Error bounds on the π population of N7 in 3-cyanopyrrole

3-Cyanopyrrole, C₅H₄N₂, is the planar ring NH–CH–C(CN)–CH–CH, numbered 1 to 5 in that order, with C6–N7 on C3. The ring atoms lie on a circle in the yz plane, with z pointing from its centre to N1 and numbers increasing from +z towards +y, and outside bonds are radial. It has N1–C2 = 1.36, C2–C3 = 1.39, C3–C4 = 1.43, C4–C5 = 1.38, C5–N1 = 1.37, C3–C6 = 1.42, C6–N7 = 1.16, N–H = 1.01 and C–H = 1.09 Å. Ĥ is the Coulomb Hamiltonian of 8 π electrons (40 more are frozen) in 7 orbitals: π₁² π₂² π₃² π₄² of Hartree–Fock (RHF) in cc-pVDZ, and the 3 virtual π combinations closest to the STO-3G space. Its rounded integrals define a finite-basis problem, not the continuum one. Energies are in mEh, with totals counted from E(RHF) = −300.572 Eh. The Fock levels are π₁ −604 (44% on N1), π₂ −489 (41% on C6), π₃ −367 (34% on C4), π₄ −323 (33% each on C2 and C5), π₅ 223 (39% on C2), π₆ 286 (42% on C5) and π₇ 444 (35% on C6). Percentages are uncertified weights of orbitals on atoms and, below, of vectors in excitations i → a of the RHF determinant (only the largest are listed).

ψ is the lowest of 490 ¹A′ states (in Cs), and A is the π population of N7, the number of electrons in its atomic orbital. Operators are projected on these states. Atomic orbitals are the valence STO-3G functions, projected on the active orbitals and Löwdin-orthogonalized. Enclose ⟨A⟩ in ψ from the means E, a and standard deviations σ, Δ of Ĥ, A in trial states φ: Ritz vectors in the Hartree–Fock determinant's Krylov spaces. A sharp floor under the second level may be used. Bounds are rounded outwards. Widths are taken from the printed bounds; other table entries, intermediate steps and diagnostics use unrounded values.

As an exception, ratios quoted in the text come from the printed numbers. Bounds on sin θ and the margin after ± are rounded up, and the worst-case cos θ down.

The one-electron matrix of A has the rounded eigenvalues 0 (×6), 1. Filling the unrounded ones from either end with 4 pairs gives A₋ = 0 ≤ A ≤ A₊ = 2. Shell by shell, RHF gives 2×0.0061 (π₁) + 2×0.3621 (π₂) + 2×0.1345 (π₃) + 2×0.0659 (π₄) ≈ 1.137. The determinant's Δ² = 2×0.268² (π₂ → π₇) + 2×0.253² (π₂ → π₅) + 2×0.164² (π₃ → π₇) + 2×0.154² (π₃ → π₅) + 2×0.142² (π₂ → π₆) + 2×0.115² (π₄ → π₇) + … ≈ 0.700², and its σ² = 252² is 6.8% π₂² → π₇², 6.5% π₂ π₃ → π₅ π₇ and 6.4% π₄² → π₆². The second ¹A′ level (28% π₃ → π₅), rounded down, is β = 233. A verified Cholesky factorization of Ĥ − β plus a rank-one term proves that only ψ lies below it (this step needs the whole matrix, and is not timed below).

Write ψ = φ cos θ + χ sin θ, with χ ⊥ φ. Any admixture of levels above β adds to the spread of φ's energy, so (Temple, Eckart) tan θ ≤ σ/(β − E), which for Krylov 2 is 95.18/(233 + 64.9): at worst, sin θ = 0.3044 and cos θ = 0.9525. If B ⪰ 0 has mean b in φ, Cauchy–Schwarz gives ⟨B⟩ ≥ ⟨ψ|B|φ⟩²/b ≥ (b cos θ − Δ sin θ)²/b for a positive bracket (Weinhold). Here a = 1.131 and Δ = 0.5965. For B = A the bracket is 1.131×0.9525 − 0.5965×0.3044 = 0.896, so ⟨A⟩ ≥ 0.896²/1.131 ≈ 0.70. For B = 2 − A the bracket is 0.869×0.9525 − 0.5965×0.3044 = 0.646, so ⟨A⟩ ≤ 2 − 0.646²/0.869 ≈ 1.52. Without Δ, the bound a ± (A₊ − A₋) sin θ = 1.131 ± 0.609 is 1.5 times as wide.

The same steps for each trial state, with the milliseconds taken to find it, give:
φ | dimension | ms | E | σ | a | Δ | sin θ ≤ | lower | upper
RHF | 1 | <0.1 | 0.0 | 252 | 1.137 | 0.700 | 0.735 | 0.05 | A₊
Krylov 2 | 2 | 0.4 | −64.9 | 95.2 | 1.131 | 0.596 | 0.305 | 0.70 | 1.52
Krylov 4 | 4 | 0.8 | −71.7 | 20.2 | 1.119 | 0.578 | 0.0662 | 1.03 | 1.20
Krylov 6 | 6 | 1 | −72.0 | 5.81 | 1.113 | 0.580 | 0.0191 | 1.090 | 1.136
Krylov 8 | 8 | 1 | −72.0 | 2.25 | 1.111 | 0.580 | 0.00738 | 1.102 | 1.120
Krylov 12 | 12 | 2 | −72.0 | 0.165 | 1.1103 | 0.579 | 0.000541 | 1.1096 | 1.1109
Krylov 16 | 16 | 2 | −72.0 | 0.0157 | 1.11025 | 0.579 | 5.15×10⁻⁵ | 1.11018 | 1.11031

The RHF value, 1.1370104, is first excluded by Krylov 6, and Krylov 16 proves that correlation in this space lowers ⟨A⟩ by 0.02670 to 0.02684. The width at Krylov 16 is 0.49% of 0.0267, the distance from RHF's 1.1370 to the uncertified true 1.1103.

Diagonalization (uncertified) gives E₀ = −72.03 and ⟨A⟩ = 1.110251, and locates the slack. For some of the trial states, the table compares the bound on sin θ that an exact E₀ would allow with the true value, and then shows what the error χ is made of and how much it changes ⟨A⟩:
φ | E − E₀ | Eckart's √((E − E₀)/(β − E₀)) | true sin θ | χ | unsigned cosine of χ and (A − a)φ | linear term, sin 2θ ⟨χ, Aφ⟩ | ⟨A⟩ − a
Krylov 2 | 7.1 | 0.16 | 0.088 | 63% doubles | 0.20 | −0.021 | −0.021
Krylov 4 | 0.34 | 0.034 | 0.023 | 52% doubles | 0.33 | −0.0088 | −0.0088
Krylov 6 | 0.036 | 0.011 | 0.0083 | 70% singles | 0.29 | −0.0028 | −0.0028
Krylov 8 | 0.0035 | 0.0034 | 0.0022 | 63% singles | 0.20 | −0.00052 | −0.00052
Krylov 12 | 2.8×10⁻⁵ | 0.00031 | 0.00023 | 66% singles | 0.072 | −2.0×10⁻⁵ | −2.0×10⁻⁵

At Krylov 4, the bound on sin θ is 2.9 times the truth: it allows for an error only 305 above E₀, while the root-mean-square excitation is 864.

With Krylov 16's sin θ ≤ 5.15×10⁻⁵, the same quantity at some other places is bounded too:
place | range | RHF | a | Δ | lower | upper
N1 | [0, 2] | 1.5848 | 1.58213 | 0.537 | 1.58207 | 1.58219
C2 | [0, 2] | 1.0297 | 1.05271 | 0.611 | 1.05264 | 1.05278
C3 | [0, 2] | 1.1582 | 1.14109 | 0.622 | 1.14102 | 1.14116
C4 | [0, 2] | 1.0772 | 1.07866 | 0.610 | 1.07859 | 1.07872
C5 | [0, 2] | 1.0886 | 1.09243 | 0.609 | 1.09237 | 1.09250
C6 | [0, 2] | 0.9245 | 0.94273 | 0.598 | 0.94267 | 0.94280

This proves the order C6 < C2 < C4 < C5 < N7 < C3 < N1.